Confinement by zero-point motion across flat valleys

(a) A particle in four dimensions has H = −∇² + V with V = 2x²y² + 8y²z² + 2z²u² (ħ²/2m = 1). E₀ is its lowest energy. V vanishes along every axis. Show that the spectrum is discrete all the same, and enclose E₀.
(b) As in (a), with V = 18x²y² + 8y²z² + 2z²u².

Bounds are rounded outwards (lower ones down, upper ones up), and the constant 1.018 is rounded down. Percentage gaps come from the rounded numbers as printed.

(a) Split each term 2kx²y² of V into equal halves. One borrows a share s of y's kinetic energy, with −s∂²/∂y² + kx²y² ≥ √(sk)|x|, and the other borrows likewise from x. What is left separates, and −μ∂²/∂x² + g|x| ≥ 1.018(μg²)^(1/3) by the first zero of Ai′. That operator has a discrete spectrum, so H has too.

Let x lend 9/16, y lend 1/4, z lend 1/4 and u lend 9/16 to each term that contains it. Then
  x: μ = 1 − (9/16) = 7/16, g = √((1/4)·1) = 1/2, μg² = 7/64
  y: μ = 1 − 2(1/4) = 1/2, g = √((9/16)·1) + √((1/4)·4) = 3/4 + 1 = 7/4, μg² = 49/32
  z: μ = 1 − 2(1/4) = 1/2, g = √((1/4)·4) + √((9/16)·1) = 1 + 3/4 = 7/4, μg² = 49/32
  u: μ = 1 − (9/16) = 7/16, g = √((1/4)·1) = 1/2, μg² = 7/64
so E₀ ≥ 1.018[(7/64)^(1/3) + (49/32)^(1/3) + (49/32)^(1/3) + (7/64)^(1/3)] > 3.32.

Upper bound. Let ψ² be Gaussian with variances (α, β, δ, ε) and mean 0, so that its kinetic energy is 1/(4α) + 1/(4β) + 1/(4δ) + 1/(4ε). Here ⟨V⟩ = 2αβ + 8βδ + 2δε. With α = 1, β = 1/4, δ = 1/4 and ε = 1, E₀ ≤ (1/4 + 1 + 1 + 1/4) + (1/2 + 1/2 + 1/2) = 4.

So 3.32 ≤ E₀ ≤ 4.00, a gap of 17% of the upper bound.

(b) Let x lend 9/16, y lend 1/4, z lend 1/4 and u lend 9/16 to each term that contains it. Then
  x: μ = 1 − (9/16) = 7/16, g = √((1/4)·9) = 3/2, μg² = 63/64
  y: μ = 1 − 2(1/4) = 1/2, g = √((9/16)·9) + √((1/4)·4) = 9/4 + 1 = 13/4, μg² = 169/32
  z: μ = 1 − 2(1/4) = 1/2, g = √((1/4)·4) + √((9/16)·1) = 1 + 3/4 = 7/4, μg² = 49/32
  u: μ = 1 − (9/16) = 7/16, g = √((1/4)·1) = 1/2, μg² = 7/64
so E₀ ≥ 1.018[(63/64)^(1/3) + (169/32)^(1/3) + (49/32)^(1/3) + (7/64)^(1/3)] > 4.44.

Upper bound. Here ⟨V⟩ = 18αβ + 8βδ + 2δε. With α = 1/3, β = 1/6, δ = 1/3 and ε = 2/3, E₀ ≤ (3/4 + 3/2 + 3/4 + 3/8) + (1 + 4/9 + 4/9) = 379/72 < 5.27.

So 4.44 ≤ E₀ ≤ 5.27, a gap of 16% of the upper bound.